The mixture A₃B₃ in a two-dimensional trap, with Coulomb forces

Three bosons A of mass 3 and three bosons B of mass 1 move in ℝ², each with p²/2m + ½mx² (ħ = ω = 1). A pair at distance r has V = 2.25/r for AA, V = 0.75/r for AB and V = 0.25/r for BB. E is the ground-state energy.

Bounds, including those on the pairs' levels, are rounded outwards (lower ones down, upper ones up). The gap and its percentage come from the printed numbers.

The total mass is 9 + 3 = 12. Post's identity makes H − 1 a sum of pair terms ½wp² + ½kr² + V, with k = mm′/12 and w = (m + m′)²/(12mm′). Bazley's projection certifies their levels.
pair | number | k | w | √(wk) | first order | level ≥
AA | 3 | 3/4 | 1/3 | 0.5000 | 0.5000 + 4.8843 | 2.7678
AB | 9 | 1/4 | 4/9 | 0.3333 | 0.3333 + 1.1512 | 1.0597
BB | 3 | 1/12 | 1/3 | 0.1667 | 0.1667 + 0.3133 | 0.3967
So E ≥ 1 + 3 × 2.7678 + 9 × 1.0597 + 3 × 0.3967 = 20.0308.

The internal kinetic energy of A₃ and B₃ can be reshared, since any normalized mix of pᵢ − P/N, pⱼ − P′/N′ and two species' relative momentum is conjugate to r, with P and P′ their total momenta. A share s from N bosons of total mass M gives like pairs w = 4s/M, and n unlike pairs √w = Σ√(s(N − 1)²/Mn) + √((M + M′)²/12MM′n). A gives 0.77 (was 3/4) to AA and 0.23 (was 1/4) to AB; B gives 0.76 (was 3/4) to AB and 0.24 (was 1/4) to BB (0.51 s to optimize).
pair | w, rounded down | √(wk) | first order | level ≥
AA | 0.77 × 4/9 ≥ 0.34222 | 0.5066 | 0.5066 + 4.8523 | 2.7734
AB | [√(0.23 × 4/81) + √(0.76 × 4/27) + √(4/81)]² ≥ 0.44135 | 0.3322 | 0.3322 + 1.1533 | 1.0588
BB | 0.24 × 4/3 ≥ 0.32000 | 0.1633 | 0.1633 + 0.3165 | 0.3941
Now E ≥ 1 + 3 × 2.7734 + 9 × 1.0588 + 3 × 0.3941 = 20.0317.

From above take exp(−½Σar²), with a = 0.11 for AA, 0.11 for AB and 0.054 for BB. A pair has ⟨r²⟩ = R and ⟨1/r⟩ = √(π/R), where R is its resistance in a network of conductances a. Modes within A have stiffness 3 × 0.11 + 3 × 0.11 = 0.66 and within B have stiffness 3 × 0.11 + 3 × 0.054 = 0.492. Energies are rounded up.
pair | R | (1/2)a(1/m + 1/m′) | (1/2)kR | ⟨V⟩ | all such pairs
AA | 2/0.66 ≈ 3.0303 | 0.0367 | 1.1364 | 2.2910 | 10.3923
AB | (2/3)/0.66 + (2/3)/0.492 + 1/0.9900 ≈ 3.37522 | 0.0734 | 0.4220 | 0.7236 | 10.9710
BB | 2/0.492 ≈ 4.065 | 0.0540 | 0.1694 | 0.2198 | 1.3296
With the centre of mass, E ≤ 23.6929.

So 20.0317 ≤ E ≤ 23.6929. The gap 3.6612 is 26% of the trial state's Σ|⟨V⟩| = 14.0, and resharing gained little. Gaussians of the unrounded widths overshoot the reshared levels by totals of 2.1314 for AA, 1.3696 for AB and 0.1034 for BB, leaving 0.0568 for the trial state's extra kinetic energy and rounding.

Scaling every V gives:
V for AB | A's share to AB | Post | reshared | upper
0.15/r | 0.27 | 10.110 | 10.111 | 10.570
3/r | 0.25 | 42.638 | 42.639 | 56.120